Temple's bound by hand for the lowest S level of charges −2, −1, +6 with masses 1, 1, 20

Particles 1, 2 and 3 have charges −2, −1, +6 and masses 1, 1, 20, and move in continuous space. With ħ = 1,
H = p₁²/2 + p₂²/2 + p₃²/40 − 12/r₁ − 6/r₂ + 2/r₁₂,
where r₁ and r₂ are measured from particle 3 and p₃ = −p₁ − p₂.
The S sector has L = 0 and even parity. Its continuum starts at E∞ = −480/7, the 1s energy of the pair (1, 3), whose reduced mass is about 0.9524. Enclose its lowest level E₁ with a single exponential, relative to the binding energy B = E∞ − E₁.

Bounds are rounded outwards (lower ones down, upper ones up). Gaps and the final percentages come from the printed numbers.

Removing the recoil. Particle 3's kinetic energy and a share of particle 1's attraction form a hydrogenic problem, so p₃²/40 − 0.571/r₁ ≥ −20 × 0.571²/2. That leaves an atom with a fixed centre:
H ≥ H′ = p₁²/2 + p₂²/2 − 11.429/r₁ − 6/r₂ + 2/r₁₂ − 3.26041

The next level. Removing the positive term 2/r₁₂ lowers the first levels to −86.571… (1s1s), −73.071… (1s2s) and −70.571… (1s3s). On 1s1s and 1s2s, r₁₂ has the matrix D ≈ [0.28871, −0.085956; −0.085956, 1.0106], and by Cauchy–Schwarz 1/r₁₂ is at least the operator that is D⁻¹ on them and 0 elsewhere (Bazley's projection). Adding 2D⁻¹ to their energies gives [−79.464, 0.605; 0.605, −71.041], with eigenvalues −79.507 and −70.998. 1s3s and the higher states stay put, so, rounding down, E₂ ≥ −71. With no level in between, (H − E₁)(H + 71) ≥ 0, which is Temple's E₁ ≥ ⟨H⟩ − σ²/(−71 − ⟨H⟩) for a state with ⟨H⟩ < −71 and variance σ².

An uncorrelated function. Take φ = exp(−11.4r₁ − 4.8r₂), with θᵢ the angle at particle i:
Hφ/φ = −80.325 − 0.03/r₁ − 0.96/r₂ + 2/r₁₂ − 2.736 cos θ₃.
Here ⟨1/r₁⟩ = 11.4, ⟨1/r₂⟩ = 4.8, ⟨1/r₁₂⟩ ≈ 4.0821 and ⟨cos θ₃⟩ = 0, so ⟨H⟩ ≈ −80.325 − 0.342 − 4.608 + 8.164 = −77.111, which rounds up to −77.11. Also ⟨1/r₁₂²⟩ ≈ 29.390, ⟨1/r₁²⟩ = 259.92, ⟨1/(r₁r₁₂)⟩ = 20216/405, ⟨1/r₂²⟩ = 46.08, ⟨1/(r₂r₁₂)⟩ = 55936/2025, ⟨cos² θ₃⟩ = 1/3 and ⟨cos θ₃/r₁₂⟩ = 23104/32805. The covariances of 1/r₁, 1/r₂, 1/r₁₂ and cos θ₃ are
[129.96, 0, 3.3801, 0; 0, 23.040, 8.0286, 0; 3.3801, 8.0286, 12.726, 0.70428; 0, 0, 0.70428, 0.33333].
Weighted by the coefficients in Hφ/φ, the diagonal gives 0.12 + 21.23 + 50.90 + 2.50 and the cross terms −38.94, so σ² ≈ 35.81. Subtracting 35.81/6.11 gives −82.98 ≤ E₁ ≤ −77.11.

A correlated function. Take φ = exp(−11.4r₁ − 5.2r₂ + 0.4r₁₂):
Hφ/φ = −82.585 − 0.03/r₁ − 0.54/r₂ + 1.2/r₁₂ + 4.56 cos θ₁ + 2.08 cos θ₂ − 2.964 cos θ₃.
Here ⟨1/r₁⟩ ≈ 11.245, ⟨1/r₂⟩ ≈ 4.8602, ⟨1/r₁₂⟩ ≈ 4.0179, ⟨cos θ₁⟩ ≈ 0.38753, ⟨cos θ₂⟩ ≈ 0.84959 and ⟨cos θ₃⟩ ≈ −0.029810, so ⟨H⟩ ≈ −82.5850 − 0.3374 − 2.6245 + 4.8215 + 1.7671 + 1.7671 + 0.0884 = −77.1028, which rounds up to −77.10. The covariances of 1/r₁, 1/r₂, 1/r₁₂, cos θ₁, cos θ₂ and cos θ₃ are
[127, −0.279, 3.62, −1.28, 0.696, 0.0986; −0.279, 24.1, 7.94, 0.696, −0.624, 0.0219; 3.62, 7.94, 12.0, −0.180, −0.395, 0.696; −1.28, 0.696, −0.180, 0.285, −0.0346, −0.247; 0.696, −0.624, −0.395, −0.0346, 0.0739, −0.0547; 0.0986, 0.0219, 0.696, −0.247, −0.0547, 0.331].
Weighted by the coefficients in Hφ/φ, the diagonal gives 0.11 + 7.03 + 17.28 + 5.93 + 0.32 + 2.91 and the cross terms −14.43, so σ² ≈ 19.2. Subtracting 19.2/6.1 gives −80.25 ≤ E₁ ≤ −77.10.

For scale, a separate calculation with 91 Hylleraas terms gives −77.28230 ≤ E₁ ≤ −77.28204, whose upper end gives B ≈ 8.71. These are several choices of exp(−αr₁ − βr₂ + γr₁₂), some tuned on a coarse grid:
choice | α, β, γ | E₁ ≤ | σ² | E₁ ≥ | gap/B
hydrogenic | 80/7, 40/7, 0 | −76.402 | 57.08 | −86.97 | 1.2
tuned for ⟨H⟩ at γ = 0 | 11.2, 4.4, 0 | −77.18 | 42.1 | −84.00 | 0.78
tuned for Temple at γ = 0 | 11.4, 4.8, 0 | −77.11 | 35.81 | −82.98 | 0.67
tuned for ⟨H⟩ | 11.4, 4.6, 0.2 | −77.20 | 25.424 | −81.31 | 0.47
tuned for Temple | 11.4, 5.2, 0.4 | −77.10 | 19.2 | −80.25 | 0.36
exact cusps | 80/7, 40/7, 1 | −76.73 | 57.1 | −86.70 | 1.1

One more term, ψ = (1 + t f) exp(−11.4r₁ − 5.2r₂ + 0.4r₁₂), with t chosen for the lower bound:
f | t | E₁ ≤ | σ² | E₁ ≥ | gap/B
r₁₂² | −0.31 | −77.02 | 15.6 | −79.62 | 0.30
r₁r₂ cos θ₃ | 0.94 | −77.15 | 12.24 | −79.15 | 0.23
(r₁ − r₂)² | 0.11 | −77.12 | 18.3 | −80.12 | 0.34
r₂² | 1.5 | −77.11 | 16.2 | −79.77 | 0.31
The table leaves out f = r₁₂, r₁r₂, r₁, r₂ and (r₁₂ − r₂), each of which removes under 3% of the lower bound's error. For f = r₁r₂ cos θ₃, in Lehmann's form, E₁ ≥ −71 + ‖(H + 71)ψ‖²/⟨ψ|H + 71|ψ⟩ ≈ −71 − (56.43 − 13.31t + 6.953t²)/(6.103 + 0.1138t − 0.07359t²), which at t = 0.94 is at least −79.15.

Measured from −77.28204, that function's upper bound is 1.5% of B higher and its lower bound 21% lower, against 110% without repulsion. Bazley's small matrix itself gives E₁ ≥ −79.51, which is 26% lower.